Ising model on the sodalite net: how to share the energy among clusters

The infinite sodalite net has sites (2,1,0), (1,2,0), (2,0,1), (0,2,1), (1,0,2), (0,1,2), repeated with periods (2,2,2), (2,−2,2) and (−2,2,2), with metric R² = x² + y² + z². Each site has a spin σ = ±1, and H = Σ J σᵢσⱼ − Σ h σᵢ, counting each pair once, with couplings labelled by symmetry class.

class | R² | example | pairs per site
1 | 2 | (2,1,0) to (1,2,0) | 2
3 | 6 | (1,2,0) to (2,0,1) | 4

Bound the ground-state energy per site, E₀, for (J₁, J₃, h) = (3, 1, 10), (−6, 4, 11) and (12, 1, 30).

With spatial averages M = ⟨σ⟩ and C = ⟨σᵢσⱼ⟩, the energy per site is E = 2J₁C₁ + 4J₃C₃ − hM. If a cluster's energy ε averages to E over its symmetry images, then E₀ ≥ min ε. Equal shares divide each coefficient by the number of such terms in the cluster. Optimized shares, from a linear program, move weight between terms that are congruent under the lattice's symmetries. Consistent marginals also allow differences of congruent products that are not in H, which average to zero too. Every bound is checked exactly on all states. The clusters need not be nested, and a site's letter also stands for its value.

sites | cluster | terms in M, C₁, C₃ | states up to symmetry
6 | a (2,1,0), b (1,2,0), c (2,0,1), d (0,2,1), e (1,0,2), f (0,1,2) | 6, 6, 6 | 13
7 | a (2,0,−1), b (2,−1,0), c (2,1,0), d (1,2,0), e (3,2,0), f (2,3,0), g (2,0,1) | 7, 8, 4 | 42
8 | a (1,0,−2), b (2,0,−1), c (1,−2,0), d (2,−1,0), e (2,1,0), f (1,2,0), g (2,0,1), k (1,0,2) | 8, 8, 8 | 55
12 | a (1,0,−2), b (3,0,−2), c (2,0,−1), d (1,−2,0), e (3,−2,0), f (2,−1,0), g (2,1,0), k (1,2,0), l (3,2,0), m (2,0,1), o (1,0,2), p (3,0,2) | 12, 12, 16 | 378
13 | a (1,−2,0), b (3,−2,0), c (2,−1,0), d (2,1,0), e (1,2,0), f (3,2,0), g (2,0,1), k (0,−1,2), l (4,−1,2), m (1,0,2), o (3,0,2), p (0,1,2), r (4,1,2) | 13, 12, 16 | 1140

The 6-site cluster can be checked by hand. The table below lists its states up to symmetry, with their sums of the terms in M, C₁, C₃, and their energies.
For (3, 1, 10), equal shares for (M, C₁, C₃) are (−5/3, 1, 2/3), which gives ε₁ ≥ −20/3.
For (−6, 4, 11), equal shares are (−11/6, −2, 8/3), which gives ε₂ ≥ −13.
For (12, 1, 30), equal shares are (−5, 4, 2/3), which gives ε₃ ≥ −20.

abcdef | sums of its terms | 3ε₁ | 6ε₂ | 3ε₃
++++++ | 6, 6, 6 | 0 | −42 | −6
+++++− | 4, 2, 2 | −10 | −36 | −32
++++−− | 2, 2, −2 | −8 | −78 | −10
+++−−+ | 2, −2, 2 | −12 | 34 | −50
+++−−− | 0, 2, −2 | 2 | −56 | 20
++−−++ | 2, −2, −2 | −20 | −30 | −58
++−−+− | 0, −2, −2 | −10 | −8 | −28
++−−−− | −2, 2, −2 | 12 | −34 | 50
+−−++− | 0, −6, 6 | −6 | 168 | −60
+−−+−− | −2, −2, 2 | 8 | 78 | 10
+−−−−+ | −2, −2, −2 | 0 | 14 | 2
+−−−−− | −4, 2, 2 | 30 | 52 | 88
−−−−−− | −6, 6, 6 | 60 | 90 | 174

For (3, 1, 10), take σ = −1 only where y ≡ 1 mod 2 (6-site cell). Its moments (M, C₁, C₃) are (1/3, −1/3, −1/3), so E₀ ≤ −20/3. The table gives a lowest state of each cluster under equal shares, and its lower bounds. Gaps, in brackets, are relative to the ordering energy (a uniformly random configuration’s energy minus this one’s), 20/3. Consistent marginals gain nothing over optimized shares on these clusters. An entry “same” repeats the bound to its left.

sites | lowest state | equal | optimized
6 | ++−−++ | −20/3 | same
7 | +−+−−++ | −59/7 (26%) | −20/3
8 | +++−−+++ | −8 (20%) | −20/3
12 | ++−++−−++−++ | −28/3 (40%) | −20/3
13 | ++++++−++−−++ | −96/13 (11%) | −20/3

So E₀ = −20/3. On 7 sites equal shares pick +−+−−++, which, averaged over the cluster's symmetries, gives ⟨c⟩ = 1 but ⟨a⟩ = 0, although these are congruent.

For (−6, 4, 11), take σ = −1 only where y ≡ 0 mod 4 (12-site cell). Its moments are (1/3, 1/3, −1/3), so E₀ ≤ −13. Gaps, in brackets, are relative to the ordering energy, 13. Consistent marginals gain nothing over optimized shares on these clusters.

sites | lowest state | equal | optimized
6 | ++++−− | −13 | same
7 | +++−−−+ | −165/7 (81%) | −16 (23%)
8 | ++−−−−++ | −16 (23%) | same
12 | +++−−−−−−+++ | −20 (54%) | −16 (23%)
13 | +++++++−−−−−− | −219/13 (30%) | −13

So E₀ = −13. On 7 sites equal shares pick +++−−−+, which gives ⟨ac⟩ = 0 but ⟨ab⟩ = 1.

For (12, 1, 30), take σ = −1 only at (1,2,0), (3,2,0), (2,0,1), (0,1,2), (0,3,2), (2,0,3), with periods (4,0,0), (0,4,0), (0,0,4) (12-site cell). Its moments are (0, −1, 1), so E₀ ≤ −20. Gaps, in brackets, are relative to the ordering energy, 20. Consistent marginals gain nothing over optimized shares on these clusters.

sites | lowest state | equal | optimized
6 | +−−++− | −20 | same
7 | +−−++−+ | −170/7 (21%) | −20
8 | +++−−+++ | −27 (35%) | −20
12 | +++++−−+++++ | −28 (40%) | −20
13 | ++−−+++++−−++ | −410/13 (58%) | −20

So E₀ = −20. On 7 sites equal shares pick +−−++−+, which gives ⟨b⟩ = −1 but ⟨a⟩ = 1.

The linear programs for the two largest clusters took 0.1 s on 12 sites and 0.4 s on 13 sites.